Whole electrons as constraints: H₂PPH⁺ as the P1–P2 bond stretches, (6e, 6o)

The model geometry is planar Cs, with these bond lengths in Å: P1–P2 2.00; P1–H1 1.43; P2–H2 1.41; P2–H3 1.40. Angles: H2–P2–P1 127°, H3–P2–P1 120°, H1–P1–P2 90°. Dihedral: H2–P2–P1–H1 0°. From there P1–P2 is set to r = 2, 4, 5 and 6.4 Å, the pieces moving rigidly. At each point H is the Coulomb Hamiltonian of 6 electrons in the 6 active orbitals of a ¹A′ CASSCF/cc-pVDZ solution, with 13 inner orbitals (11 a′, 2 a″) kept full. This finite model is defined by its integrals in double precision, and its lower bounds say nothing about the continuum.

The active orbitals are rotated to diagonalize their Löwdin population on one side of the bond, A (P1 and H1), assigned to A if that exceeds ½, and made natural within each side. At 6.4 Å, A has orbitals 1 and 2 of these (Cs labels):
1 (a″): P1 3pπ
2 (a′): P1 3p
3 (a′): σ(P2–H3); H3 1s 39%, P2 3p 35%
4 (a′): on P2; P2 3p 68%, P2 3s 21%
5 (a″): P2 3pπ
6 (a′): σ*(P2–H3); H3 1s 50%, P2 3p 35%

E(r) is H's lowest singlet eigenvalue, in millihartree (mEh) from −682.971 hartree, and the stretching energy is E(6.4 Å) − E(2 Å). Do the density-matrix lower bounds share out fractions of an electron, and what does it buy to forbid that?

Energy bounds are rounded outwards (lower ones down, upper ones up). The gaps and percentages that follow come from the printed numbers, and are rounded up where marked ≤.

⟨H⟩ is linear in the one- and two-electron density matrices (the moments), so its minimum under conditions that every state obeys is a lower bound, here certified in interval arithmetic. The minimizing moments are called the optimum. With annihilators a, occupations n = a†a and their total N, ⟨B†B⟩ ≥ 0 for any linear combination B of monomials aa (D), a†a† (Q) or a†a (G). For aaa (T1) or a†aa (T2), the three-electron terms cancel in ⟨B†B + BB†⟩ ≥ 0. The moments are spin-invariant, and obey the sum rules ⟨X(N − 6)⟩ = ⟨XS_z⟩ = 0 for X = 1 or a†a.

A count K, meaning a sum of occupations with integer coefficients, has integer eigenvalues, so ⟨(K − j)(K − j − 1)⟩ ≥ 0 for every whole j. This cut is linear in the moments. It says that if ⟨K⟩ has the fractional part f, then K's variance is at least f(1 − f), where G only asks for 0.

Full CI gives a numerically exact trial state Ψ, and a stretching energy of 150.691 mEh. Each lower bound below is followed by its gap to the trial energy, as a share of that. N_A counts the active electrons on A, and is listed by its mean and variance (rounded and uncertified). A ! marks a variance that no state could have.
r | E ≤ | N_A in Ψ | E ≥ by DQG | its N_A | E ≥ by DQG+T1+T2 | its N_A
2 Å | −0.370 | 1.898, 0.583 | −5.40 (3.3%) | 1.901, 0.562 | −0.500 (0.086%) | 1.898, 0.582
4 Å | 134.191 | 1.634, 0.235 | 116.96 (11%) | 1.589, 0.121 ! | 131.44 (1.8%) | 1.626, 0.169 !
5 Å | 148.836 | 1.984, 0.016 | 127.6 (14%) | 1.715, 0.015 ! | 133.75 (10%) | 1.738, 0.010 !
6.4 Å | 150.321 | 2.000, 0.000 | 125.3 (17%) | 1.707, 0.007 ! | 130.70 (13%) | 1.724, 0.005 !
So at 6.4 Å, DQG and DQG+T1+T2 share the charge between the sides as no state or mixture of states could.

At 6.4 Å, Ψ has the leading weights |112110⟩ 0.987, |110112⟩ 0.0074, |110211⟩ 0.0021, |111111⟩ 0.0021 (digits are occupations), and the mean occupations 1.00, 1.00, 1.98, 1.00, 1.00, 0.02. The DQG optimum has 0.89, 0.81, 1.97, 1.24, 1.06, 0.03. A search over coefficients 0 and ±1 now adds, at first one at a time, cuts that are violated by over 0.001 (n with no arrow counts both spins). Each line describes the optimum under the cuts above it, only the first few are shown, and a sum marked ≈ was taken before rounding. From DQG, each line's cut is the best of up to six tried, except an opening one for N_A.

From DQG, where E ≥ 125.3:
K = N_A = n₁ + n₂ has the mean 0.893 + 0.814 ≈ 1.707 and, from its terms' variances and covariances, the variance 0.110 + 0.169 + 2(−0.136) ≈ 0.007, below 0.707×0.293 = 0.207 (in Ψ, 2.000 and 0.000). Imposing ⟨(K − 1)(K − 2)⟩ ≥ 0 gives E ≥ 148.524, with 93% of the gap closed.
K = n₃↑ + n₄ + n₆ − n₁ has the mean 1.0217 and the variance 0.0121, below 0.0217×0.9783 = 0.0212 (in Ψ, 1.0112 and 0.0111). Imposing ⟨(K − 1)(K − 2)⟩ ≥ 0 gains next to nothing.
K = n₁ + n₃↑ + n₄ + n₆ − n₂ has the mean 2.022 and the variance 0.007, below 0.022×0.978 = 0.022 (in Ψ, 2.011 and 0.011). Imposing ⟨(K − 2)(K − 3)⟩ ≥ 0 gains next to nothing.
K = n₁↑ + n₂↑ + n₃↓ + n₄↑ + n₅↑ + n₆↓ − n₂↓ − n₃↑ − n₄↓ − n₅↓ − n₆↑ has the mean 0.499 and the variance 0.236, below 0.499×0.501 = 0.250 (in Ψ, 0.500 and 0.276). Imposing ⟨K(K − 1)⟩ ≥ 0 gains next to nothing.
K = n₃↑ + n₅↓ + n₆↑ − n₃↓ − n₆↓ has the mean 0.4962 and the variance 0.2446, below 0.4962×0.5038 = 0.2500 (in Ψ, 0.5000 and 0.2596). Imposing ⟨K(K − 1)⟩ ≥ 0 gives E ≥ 148.672, with 93% of the gap closed so far.

From DQG+T1+T2, where E ≥ 130.70:
K = N_A = n₁ + n₂ has the mean 1.724 and the variance 0.005, below 0.724×0.276 = 0.200 (in Ψ, 2.000 and 0.000). Imposing ⟨(K − 1)(K − 2)⟩ ≥ 0 gives E ≥ 150.319, with 99.99% of the gap closed.

At 4 Å, the orbitals are 1 [P1 3pπ, a″], 2 [P1 3p, a′], 3 [σ(P2–H3), a′], 4 [on P2, a′], 5 [P2 3pπ, a″] and 6 [σ*(P2–H3), a′], with the first 2 on A. Ψ has the leading weights |112110⟩ 0.621, |102210⟩ 0.362, |110112⟩ 0.0047, |100212⟩ 0.0027, and the mean occupations 1.00, 0.63, 1.98, 1.37, 1.00, 0.02. The DQG optimum has 1.01, 0.58, 1.97, 1.45, 0.96, 0.03.

From DQG, where E ≥ 116.96:
K = N_A = n₁ + n₂ has the mean 1.008 + 0.580 ≈ 1.589 and, from its terms' variances and covariances, the variance 0.071 + 0.259 + 2(−0.104) ≈ 0.121, below 0.589×0.411 = 0.242 (in Ψ, 1.634 and 0.235). Imposing ⟨(K − 1)(K − 2)⟩ ≥ 0 gives E ≥ 127.95, with 64% of the gap closed.
K = n₃ + n₄ + n₆ − n₁ has the mean 2.3575 and the variance 0.2209, below 0.3575×0.6425 = 0.2297 (in Ψ, 2.3666 and 0.2355). Imposing ⟨(K − 2)(K − 3)⟩ ≥ 0 gives E ≥ 128.01, with 64% of the gap closed so far.
K = n₁ + n₂↑ has the mean 1.3252 and the variance 0.2166, below 0.3252×0.6748 = 0.2194 (in Ψ, 1.3170 and 0.2177). Imposing ⟨(K − 1)(K − 2)⟩ ≥ 0 gives E ≥ 128.05, with 64% of the gap closed so far.
K = n₃↓ + n₄↑ + n₆↑ has the mean 1.6807 and the variance 0.2146, below 0.6807×0.3193 = 0.2173 (in Ψ, 1.6835 and 0.2186). Imposing ⟨(K − 1)(K − 2)⟩ ≥ 0 gives E ≥ 128.09, with 65% of the gap closed so far.

From DQG+T1+T2, where E ≥ 131.44:
K = N_A = n₁ + n₂ has the mean 1.626 and the variance 0.169, below 0.626×0.374 = 0.234 (in Ψ, 1.634 and 0.235). Imposing ⟨(K − 1)(K − 2)⟩ ≥ 0 gives E ≥ 133.569, with 77% of the gap closed.

The lower bounds after up to 32 such cuts each (at most 12 a round), with the share of each gap that the cut for N_A alone closes, and that all of them close (– if the search found none violated by over 0.001 at the start, or there was no gap):
r | DQG and cuts | N_A alone | all cuts | DQG+T1+T2 and cuts | N_A alone | all cuts
2 Å | −5.33 (3.3%) | – | 1.4% | −0.500 (0.086%) | – | –
4 Å | 128.17 (4.0%) | 64% (E ≥ 127.95) | 65% | 133.569 (0.41%) | 77% (E ≥ 133.569) | 77%
5 Å | 146.57 (1.5%) | 88% (E ≥ 146.35) | 89% | 148.774 (0.041%) | 99.6% (E ≥ 148.774) | 99.6%
6.4 Å | 148.790 (1.0%) | 93% (E ≥ 148.524) | 94% | 150.319 (≤ 0.0014%) | 99.99% (E ≥ 150.319) | 99.99%

At 6.4 Å, DQG with cuts (3.9 s, the whole search included) is tighter than DQG+T1+T2 without (0.7 s). In this orbital space the stretching energy is at least 125.3 − (−0.370) = 125.67 mEh by DQG, and at least 150.319 − (−0.370) = 150.689 by DQG+T1+T2 and cuts.